Ising triangular-lattice fragment of six spins with a staggered mode

With Pauli matrices X, Y, Z, and no cut-off on the quanta, whose energy is the unit,
H = h + a†a + gV(a + a†), g = 0.4,
h = X₁ + X₂ + X₃ + X₄ + X₅ + X₆ − 0.25(Z₁Z₂ + Z₂Z₃ + Z₂Z₆ + Z₃Z₄ + Z₃Z₅ + Z₃Z₆ + Z₄Z₅),
V = Z₁ − Z₂ + Z₃ − Z₄ − Z₅ + Z₆.
Enclose the lowest energy E.

Bounds are rounded outwards (lower ones down, upper ones up). Gaps come from the printed numbers.

h has the lowest level −6.1223. With |A|² = A†A, dropping |a + gV|² leaves h − 0.16V² ≥ −7.580, where
V² = 6 − 2(Z₁Z₂ − Z₁Z₃ + Z₁Z₄ + Z₁Z₅ − Z₁Z₆ + Z₂Z₃ − Z₂Z₄ − Z₂Z₅ + Z₂Z₆ + Z₃Z₄ + Z₃Z₅ − Z₃Z₆ − Z₄Z₅ + Z₄Z₆ + Z₅Z₆).
The bound ignores the commutators
C = [h, V] = −2i(Y₁ − Y₂ + Y₃ − Y₄ − Y₅ + Y₆),
D = [V, C] = −4(X₁ + X₂ + X₃ + X₄ + X₅ + X₆),
C†C = 24 − 8(Y₁Y₂ − Y₁Y₃ + Y₁Y₄ + Y₁Y₅ − Y₁Y₆ + Y₂Y₃ − Y₂Y₄ − Y₂Y₅ + Y₂Y₆ + Y₃Y₄ + Y₃Y₅ − Y₃Y₆ − Y₄Y₅ + Y₄Y₆ + Y₅Y₆).

Eigenstates have ⟨[H, Va]⟩ = ⟨(C − V)a − gV²⟩ = 0. Adding cg times this and its adjoint turns the square into |a + g(1 − c)V − gcC|², and leaves h − g²[(1 + c²)V² − c(1 − c)D + c²C†C]. Its lowest level, a lower bound on E for any c, is at least −7.338 at c = 0.1, −7.278 at 0.15, −7.265 at 0.2, −7.305 at 0.25 and −7.441 at 0.3 (near the best of eleven values tried, 30 ms in all). For c = 0.2 the operator is
h − 0.1664V² + 0.0256D − 0.0064C†C = −1.152 + 0.8976(X₁ + X₂ + X₃ + X₄ + X₅ + X₆) + 0.0512(Y₁Y₂ − Y₁Y₃ + Y₁Y₄ + Y₁Y₅ − Y₁Y₆ + Y₂Y₃ − Y₂Y₄ − Y₂Y₅ + Y₂Y₆ + Y₃Y₄ + Y₃Y₅ − Y₃Y₆ − Y₄Y₅ + Y₄Y₆ + Y₅Y₆) + 0.0828(Z₁Z₂ + Z₂Z₃ + Z₂Z₆ + Z₃Z₄ + Z₃Z₅) − 0.3328(Z₁Z₃ − Z₁Z₄ − Z₁Z₅ + Z₁Z₆ + Z₂Z₄ + Z₂Z₅ − Z₄Z₆ − Z₅Z₆) − 0.5828(Z₃Z₆ + Z₄Z₅).

The adiabatic bound works with the coordinate q = (a + a†)/2 instead. The zero-point energy of an oscillator of frequency κ gives a†a ≥ (1 − κ²)q² − (1 − κ)/2, and what is left can be minimized at each q. The lowest level of h + 0.8qV is concave in q, so it lies above its chords, and its slope is at most 4.8 in size. At q = 0, ±0.4, …, ±2.8 it is at least −6.123, −6.363, −7.045, −8.079, −9.373, −10.848, −12.446, −14.126. With κ = 0.05 the worst piece is −3.473 − 3.6875q + 0.9975q² − 0.475, at q ≈ 1.848, so E ≥ −7.356. A finer and wider grid gives −7.341 at κ = 0.05, and a coherent state at q = 1.9 gives E ≤ −6.855.

Ritz gives −6.387 with 1 quantum, −6.524 with 2, −6.727 with 4, −6.939 with 8 and −6.975484 with 16. From below, E ≥ x if every 64×64 pivot Fₙ = h + n − x − (n + 1)g²VFₙ₊₁⁻¹V is positive, where a completed square shows Fₙ ≥ n/2 for large n. With that and Ritz at 34 quanta, E is in [−6.9755026, −6.9755025] (0.2 s). Relative to the shift from h's level (≈ 0.853) the gaps are 71% (square), 34% (commutator) and 43% (adiabatic).

uncertified means | h | V² | D | C†C
lowest level at c = 0 | −4.90 | 16.74 | 20.12 | 8.41
at c = 0.2 | −4.23 | 20.62 | 17.86 | 9.74
Ritz state, with ⟨a†a⟩ ≈ 3.0 | −3.72 | 21.74 | 15.95 | 24.50

As g varies, with the lower bounds on the left:
g | square | commutator (c) | adiabatic (κ) | E | coherent state
0.1 | −6.176 | −6.151 (0.2) | −6.148 (0.95) | [−6.139, −6.138] | −6.122
0.2 | −6.352 | −6.248 (0.2) | −6.236 (0.8) | [−6.196, −6.195] | −6.122
0.3 | −6.724 | −6.471 (0.25) | −6.419 (0.45) | [−6.331, −6.330] | −6.122
0.4 | −7.580 | −7.265 (0.2) | −7.341 (0.05) | [−6.976, −6.975] | −6.855
0.6 | −13.128 | −13.054 (0.05) | −13.452 (0) | [−12.967, −12.966] | −12.950
0.8 | −22.781 | −22.744 (0.03) | −23.195 (0) | [−22.699, −22.698] | −22.694